Lattice gas on the bcc lattice, with a hard core, V₂, V₃, V₄ and V₅

The infinite bcc lattice consists of the integer points (x, y, z) with all three coordinates even or all odd, with metric R² = x² + y² + z². Each site has an occupation n = 0 or 1, and H = Σ V nᵢnⱼ, counting each pair once, with couplings labelled by symmetry class. No two particles may form a pair of class 1.

class | R² | example | pairs per site
1 | 3 | (0,0,0) to (1,1,1) | 4
2 | 4 | (0,0,0) to (2,0,0) | 3
3 | 8 | (0,0,0) to (2,2,0) | 6
4 | 11 | (0,0,0) to (3,1,1) | 12
5 | 12 | (0,0,0) to (2,2,2) | 4

Bound the least energy per site E₀ at each density θ from 0 to close packing, for (V₂, V₃, V₄, V₅) = (8, −2, 1, 2), (−8, 2, 1, 2), (4, 1, 1, −1), (8, 1, 1, −1), (−8, −8, −5, 6), (−12, 12, 4, 9) and (−10, 7, 4, 2).

With spatial averages θ = ⟨n⟩ and P = ⟨nᵢnⱼ⟩, the energy per site is E = 3V₂P₂ + 6V₃P₃ + 12V₄P₄ + 4V₅P₅. An inequality that holds in every state of a small cluster can be averaged over all the cluster's symmetry images. That makes it a linear constraint on these moments in any configuration, periodic or not. Below, a, b, c, … are the values on a cluster's sites, in order, and brackets give the classes of their pairs. Coexisting domains of two structures attain the chord between their points (θ, E). Kanamori's method proves a chord to be E₀ by writing E minus the chord as a sum of nonnegative terms.

For (8, −2, 1, 2), E = 24P₂ − 12P₃ + 12P₄ + 8P₅. A search of periodic cells suggests these structures, with moments (θ, P₂, P₃, P₄, P₅):
I: the empty lattice; (0, 0, 0, 0, 0); E = 0
II: particles only where x + y + z ≡ 0 mod 4 (4-site cell, D0₃ order); (1/4, 0, 1/4, 0, 0); E = −3
III: particles only where x ≡ 0 mod 2 (2-site cell, B2 order); (1/2, 1/2, 1/2, 0, 1/2); E = 10

On the right triangle a (−2,0,0), b (0,2,0), c (1,1,1) [bc excluded; ab in class 3; ac in 4], the integer N = b+c−a has ⟨N⟩ = θ and ⟨N²⟩ = 3θ − 2P₃ − 2P₄, so N(N−1) ≥ 0 gives L₁ = θ − P₃ − P₄ ≥ 0.
Chord I–II is exact, as E + 12θ = 12L₁ + 24P₂ + 24P₄ + 8P₅ ≥ 0.
On the right triangle a (0,0,0), b (2,2,0), c (0,0,2) [ac in 2; ab in 3; bc in 5], (b+c−a)(b+c−a−1) ≥ 0 gives L₂ = θ − P₂ − P₃ + P₅ ≥ 0.
On the tetrahedron a (0,0,0), b (2,0,0), c (1,−1,1), d (1,1,1) [ac, ad, bc, bd excluded; ab, cd in 2], N = a+b+c+d has ⟨N⟩ = 4θ and ⟨N²⟩ = 4θ + 4P₂, so (N−1)(N−2) ≥ 0 gives L₃ = 1 − 4θ + 2P₂ ≥ 0.
Chord II–III is exact, as E − (52θ − 16) = 4L₁ + 8L₂ + 16L₃ + 16P₄ ≥ 0.
On (0,0,0), (2,0,0) [in class 2], L₄ = ⟨b(1−a)⟩ = θ − P₂ ≥ 0.
Also 1/2 − θ = (1/2)L₃ + L₄, so III is close-packed.

So at chemical potential μ the ground state has θ = 1/4 for −12 < μ < 52. A linear program at fixed θ also bounds E₀, starting from the range that the one-site moment leaves each term alone (Fréchet's inequalities). The table gives its bound at the θ of II and III as larger clusters are admitted, and the worst gap there, relative to |E| = 10 of III.

θ | 1/4 | 1/2 | gap
each term alone (Fréchet) | −3 | −6 | 160%
plus L on ≤ 3 sites | −3 | −6 | 160%
plus L on ≤ 4 sites | −3 | 10 | 0

For (−8, 2, 1, 2), E = −24P₂ + 12P₃ + 12P₄ + 8P₅. The candidates are:
I: θ = 0, E = 0
IV: particles only where z ≡ 0 mod 4 (4-site cell, space group P4/mmm); (1/4, 1/6, 1/12, 0, 0); E = −3
III: θ = 1/2, E = −2

On (0,0,0), (2,0,0), (0,2,0) [ab, ac in 2; bc in 3], (b+c−a)(b+c−a−1) ≥ 0 gives L₅ = θ − 2P₂ + P₃ ≥ 0.
Chord I–IV is exact, as E + 12θ = 12L₅ + 12P₄ + 8P₅ ≥ 0.
On the tetrahedron a (1,1,−1), b (0,2,0), c (−1,−1,1), d (2,0,2) [ab excluded; ad, bc, cd in 4; ac, bd in 5], N = a+b+c+d has ⟨N⟩ = 4θ and ⟨N²⟩ = 4θ + 6P₄ + 4P₅, so (N−1)(N−2) ≥ 0 gives L₆ = 1 − 4θ + 3P₄ + 2P₅ ≥ 0.
Chord IV–III is exact, as E − (4θ − 4) = 12L₅ + 4L₆ ≥ 0.
So θ = 1/4 for −12 < μ < 4. At θ = 1/4 the linear program's bound, with Fréchet's inequalities always kept, drops from −3 to −6 without L₅. No other single L matters there.

For (4, 1, 1, −1), E = 12P₂ + 6P₃ + 12P₄ − 4P₅. The candidates are:
I: θ = 0, E = 0
V: particles only at (0,0,0), with periods (2,2,2), (2,−2,2), (−2,2,2) (8-site cell, space group Im-3m); (1/8, 0, 0, 0, 1/8); E = −1/2
VI: particles only at (0,0,0), with periods (0,2,0), (2,0,2), (2,0,−2) (4-site cell, space group P4/mmm); (1/4, 1/12, 1/12, 0, 1/4); E = 1/2
VII: particles only at (0,0,0), (2,0,0), (0,0,2), with periods (2,2,2), (2,−2,2), (−2,2,2) (8-site cell, space group Im-3m); (3/8, 1/4, 1/4, 0, 3/8); E = 3
III: θ = 1/2, E = 7

On (0,0,0), (2,2,2) [in class 5], L₇ = ⟨a(1−b)⟩ = θ − P₅ ≥ 0.
Chord I–V is exact, as E + 4θ = 4L₇ + 12P₂ + 6P₃ + 12P₄ ≥ 0.
On the tetrahedron a (0,0,0), b (0,2,0), c (1,1,1), d (−2,0,2) [ac, bc excluded; ab in 2; ad in 3; cd in 4; bd in 5], N = a+b+c−d has ⟨N⟩ = 2θ and ⟨N²⟩ = 4θ + 2P₂ − 2P₃ − 2P₄ − 2P₅, so N(N−1) ≥ 0 gives L₈ = θ + P₂ − P₃ − P₄ − P₅ ≥ 0.
On a (1,1,−1), b (0,0,0), c (2,0,0), d (0,2,0), e (1,−1,1), f (−1,1,1), g (1,1,1), k (0,0,2), add these lines, whose means follow the arrows:
  −(a + b + c + d + e + f + g + k) → −8θ
  ag + bc + bd + bk + eg + fg → 6P₂
  ae + af + cd + ck + dk + ef → 6P₃
  ak + cf + de → 3P₄
Over 34 allowed states the least sum is −1, so L₉ = 1 − 8θ + 6P₂ + 6P₃ + 3P₄ ≥ 0.
Chord V–VI is exact, as E − (8θ − 3/2) = L₇ + 3L₈ + (3/2)L₉ + (21/2)P₄ ≥ 0.
On the sites of L₉, add:
  −2(a + b + c + d + e + f + g + k) → −16θ
  ag + bc + bd + bk + eg + fg → 6P₂
  ae + af + cd + ck + dk + ef → 6P₃
  ak + cf + de → 3P₄
Over 34 allowed states the least sum is −3, so L₁₀ = 3 − 16θ + 6P₂ + 6P₃ + 3P₄ ≥ 0.
Chord VI–VII is exact, as E − (20θ − 9/2) = L₇ + 3L₈ + (3/2)L₁₀ + (21/2)P₄ ≥ 0.
On the rhombus a (1,−1,−1), b (0,0,0), c (2,0,0), d (1,1,1) [ab, ac, bd, cd excluded; bc in 2; ad in 3], N = a+b+c+d has ⟨N⟩ = 4θ and ⟨N²⟩ = 4θ + 2P₂ + 2P₃, so (N−1)(N−2) ≥ 0 gives L₁₁ = 1 − 4θ + P₂ + P₃ ≥ 0.
Chord VII–III is exact, as E − (32θ − 9) = 3L₃ + 4L₇ + 6L₁₁ + 12P₄ ≥ 0.
So θ = 1/8 for −4 < μ < 8, θ = 1/4 for 8 < μ < 20 and θ = 3/8 for 20 < μ < 32.

For (8, 1, 1, −1), E = 24P₂ + 6P₃ + 12P₄ − 4P₅. The candidates are:
I: θ = 0, E = 0
V: θ = 1/8, E = −1/2
II: θ = 1/4, E = 3/2
VII: θ = 3/8, E = 6
III: θ = 1/2, E = 13

Chord I–V is exact, as E + 4θ = 4L₇ + 24P₂ + 6P₃ + 12P₄ ≥ 0.
On a (−1,1,−1), b (1,1,−1), c (0,0,0), d (2,0,0), e (0,2,0), f (2,2,0), g (−1,1,1), k (1,1,1), add:
  −(a + b + c + d + e + f + g + k) → −8θ
  ab + ag + bk + cd + ce + df + ef + gk → 8P₂
  ak + bg + cf + de → 4P₃
  ad + af + dg + fg → 4P₄
Over 40 allowed states the least sum is −1, so L₁₂ = 1 − 8θ + 8P₂ + 4P₃ + 4P₄ ≥ 0.
Chord V–II is exact, as E − (16θ − 5/2) = 4L₈ + (5/2)L₁₂ + 6P₄ ≥ 0.
On the sites of L₁₂, add:
  −2(a + b + c + d + e + f + g + k) → −16θ
  ab + ag + bk + cd + ce + df + ef + gk → 8P₂
  ak + bg + cf + de → 4P₃
  ad + af + dg + fg → 4P₄
Over 40 allowed states the least sum is −3, so L₁₃ = 3 − 16θ + 8P₂ + 4P₃ + 4P₄ ≥ 0.
Chord II–VII is exact, as E − (36θ − 15/2) = 4L₈ + (5/2)L₁₃ + 6P₄ ≥ 0.
Chord VII–III is exact, as E − (56θ − 15) = 9L₃ + 4L₇ + 6L₁₁ + 12P₄ ≥ 0.
So θ = 1/8 for −4 < μ < 16, θ = 1/4 for 16 < μ < 36 and θ = 3/8 for 36 < μ < 56.

For (−8, −8, −5, 6), E = −24P₂ − 48P₃ − 60P₄ + 24P₅. The candidates are:
I: θ = 0, E = 0
VIII: particles only where z ≡ 0 mod 3 (3-site cell, C11b order); (1/3, 2/9, 1/9, 1/9, 0); E = −52/3
III: θ = 1/2, E = −24

On a (0,0,0), b (0,2,0), c (−1,−1,1), d (1,1,1), e (2,0,2) [ac, ad, bd, de excluded; ab in 2; ae, cd in 3; bc, ce in 4; be in 5], N = b+d+e−a−c has ⟨N⟩ = θ and ⟨N²⟩ = 5θ − 2P₂ − 4P₃ − 4P₄ + 2P₅, so N(N−1) ≥ 0 gives L₁₄ = 2θ − P₂ − 2P₃ − 2P₄ + P₅ ≥ 0.
On a (1,1,−1), b (0,0,0), c (2,0,0), d (0,2,0), e (−1,−1,1), f (1,−1,1), g (1,1,1), k (2,0,2), add:
  d + e + k → 3θ
  −bd → −P₂
  −(bk + eg) → −2P₃
  −(ak + ce + de + df + ek) → −5P₄
Over 42 allowed states the least sum is 0, so L₁₅ = 3θ − P₂ − 2P₃ − 5P₄ ≥ 0.
Chord I–VIII is exact, as E + 52θ = 20L₁₄ + 4L₁₅ + 4P₅ ≥ 0.
Chord VIII–III is exact, as E − (−40θ − 4) = 4L₂ + 4L₁₁ + 20L₁₄ + 4L₁₅ ≥ 0.
So θ = 1/3 for −52 < μ < −40.

For (−12, 12, 4, 9), E = −36P₂ + 72P₃ + 48P₄ + 36P₅. The candidates are:
I: θ = 0, E = 0
IX: particles only at (0,0,0), with periods (2,0,0), (0,4,0), (0,0,4) (8-site cell, space group P4/mmm); (1/8, 1/24, 0, 0, 0); E = −3/2
IV: θ = 1/4, E = 0
VIII: θ = 1/3, E = 16/3
III: θ = 1/2, E = 36

On the tetrahedron a (0,0,0), b (2,0,0), c (0,2,0), d (0,0,2) [ab, ac, ad in 2; bc, bd, cd in 3], N = b+c+d−a has ⟨N⟩ = 2θ and ⟨N²⟩ = 4θ − 6P₂ + 6P₃, so N(N−1) ≥ 0 gives L₁₆ = θ − 3P₂ + 3P₃ ≥ 0.
Chord I–IX is exact, as E + 12θ = 12L₁₆ + 36P₃ + 48P₄ + 36P₅ ≥ 0.
On a (0,0,−2), b (1,−1,−1), c (−1,1,−1), d (0,−2,0), e (−2,0,0), f (0,0,0), g (2,2,0), k (−1,−1,1), l (1,1,1), m (3,1,1), o (1,3,1), p (2,0,2), r (0,2,2), s (1,1,3), add:
  −4(f + l) − 6(b + c + g + k + p + r) → −44θ
  −2(af + df + ef + lm + lo + ls) → −12P₂
  6(bc + bk + bl + ck + cl + fg + fp + fr + gp + gr + kl + pr) + 2(ad + ae + de + mo + ms + os) → 84P₃
  6(al + bg + bp + cg + cr + dl + el + fm + fo + fs + kp + kr) + 4(ak + be + cd + gs + mr + op) → 96P₄
  6(br + cp + gk) − 3(am + ao + dm + ds + eo + es) → 0, in a further class 7, with R² = 19
Over 612 allowed states the least sum is −6, so L₁₇ = 3 − 22θ − 6P₂ + 42P₃ + 48P₄ ≥ 0.
Chord IX–IV is exact, as E − (12θ − 3) = 10L₁₆ + L₁₇ + 36P₅ ≥ 0.
On a (−1,−1,−1), b (2,0,0), c (0,2,0), d (1,1,1), e (0,0,2) [bd, cd, de excluded; bc, be, ce in 3; ab, ac, ae in 4; ad in 5], N = a+b+c+d+e has ⟨N⟩ = 5θ and ⟨N²⟩ = 5θ + 6P₃ + 6P₄ + 2P₅, so (N−1)(N−2) ≥ 0 gives L₁₈ = 1 − 5θ + 3P₃ + 3P₄ + P₅ ≥ 0.
Chord IV–VIII is exact, as E − (64θ − 16) = 12L₅ + 4L₁₆ + 16L₁₈ + 20P₅ ≥ 0.
Chord VIII–III is exact, as E − (184θ − 56) = (182/5)L₅ + 18L₆ + 38L₁₁ + (6/5)L₁₅ ≥ 0.
So θ = 1/8 for −12 < μ < 12, θ = 1/4 for 12 < μ < 64 and θ = 1/3 for 64 < μ < 184.

For (−10, 7, 4, 2), E = −30P₂ + 42P₃ + 48P₄ + 8P₅. The candidates are:
I: θ = 0, E = 0
IX: θ = 1/8, E = −5/4
IV: θ = 1/4, E = −3/2
X: particles only at (0,0,0), (0,2,0), (0,0,2), with periods (2,0,0), (0,4,0), (0,0,4) (8-site cell, space group P4/mmm); (3/8, 7/24, 1/4, 0, 1/4); E = 15/4
III: θ = 1/2, E = 10

Chord I–IX is exact, as E + 10θ = 10L₁₆ + 12P₃ + 48P₄ + 8P₅ ≥ 0.
Chord IX–IV is exact, as E − (−2θ − 1) = (28/3)L₁₆ + (1/3)L₁₇ + 32P₄ + 8P₅ ≥ 0.
On a (−1,−1,−1), b (0,0,0), c (2,0,0), d (0,2,0), e (1,1,1), f (0,0,2) [ab, be, ce, de, ef excluded; bc, bd, bf in 2; cd, cf, df in 3; ac, ad, af in 4; ae in 5], N = a−b+c+d+e+f has ⟨N⟩ = 4θ and ⟨N²⟩ = 6θ − 6P₂ + 6P₃ + 6P₄ + 2P₅, so (N−1)(N−2) ≥ 0 gives L₁₉ = 1 − 3θ − 3P₂ + 3P₃ + 3P₄ + P₅ ≥ 0.
On a (−1,−1,−1), b (1,1,−1), c (0,0,0), d (2,0,0), e (0,2,0), f (1,−1,1), g (−1,1,1), k (0,0,2), add:
  6c − 2(a + b + f + g) − 3(d + e + k) → −11θ
  −3(cd + ce + ck) → −9P₂
  3(de + dk + ek) + ab + af + ag + bf + bg + fg → 15P₃
  2(ad + ae + ak + bk + dg + ef) → 12P₄
Over 44 allowed states the least sum is −3, so L₂₀ = 3 − 11θ − 9P₂ + 15P₃ + 12P₄ ≥ 0.
Chord IV–X is exact, as E − (42θ − 12) = 2L₆ + 4L₁₉ + 2L₂₀ + 6P₄ ≥ 0.
On the tetrahedron a (−1,1,−1), b (0,0,0), c (2,2,0), d (1,1,1) [ab, bd, cd excluded; ad, bc in 3; ac in 4], N = a+b+c+d has ⟨N⟩ = 4θ and ⟨N²⟩ = 4θ + 4P₃ + 2P₄, so (N−1)(N−2) ≥ 0 gives L₂₁ = 1 − 4θ + 2P₃ + P₄ ≥ 0.
On a (0,0,0), b (2,0,0), c (0,2,0), d (−1,−1,1), e (1,1,1), f (0,0,2) [ad, ae, be, ce, df, ef excluded; ab, ac, af in 2; bc, bf, cf, de in 3; bd, cd in 4], N = b+c+d+e+f−a has ⟨N⟩ = 4θ and ⟨N²⟩ = 6θ − 6P₂ + 8P₃ + 4P₄, so (N−1)(N−2) ≥ 0 gives L₂₂ = 1 − 3θ − 3P₂ + 4P₃ + 2P₄ ≥ 0.
Chord X–III is exact, as E − (50θ − 15) = 4L₆ + L₂₁ + 10L₂₂ + 15P₄ ≥ 0.
So θ = 1/8 for −10 < μ < −2, θ = 1/4 for −2 < μ < 42 and θ = 3/8 for 42 < μ < 50.

The searches whose results were kept took 0.9 s, with candidate clusters and inequalities already listed.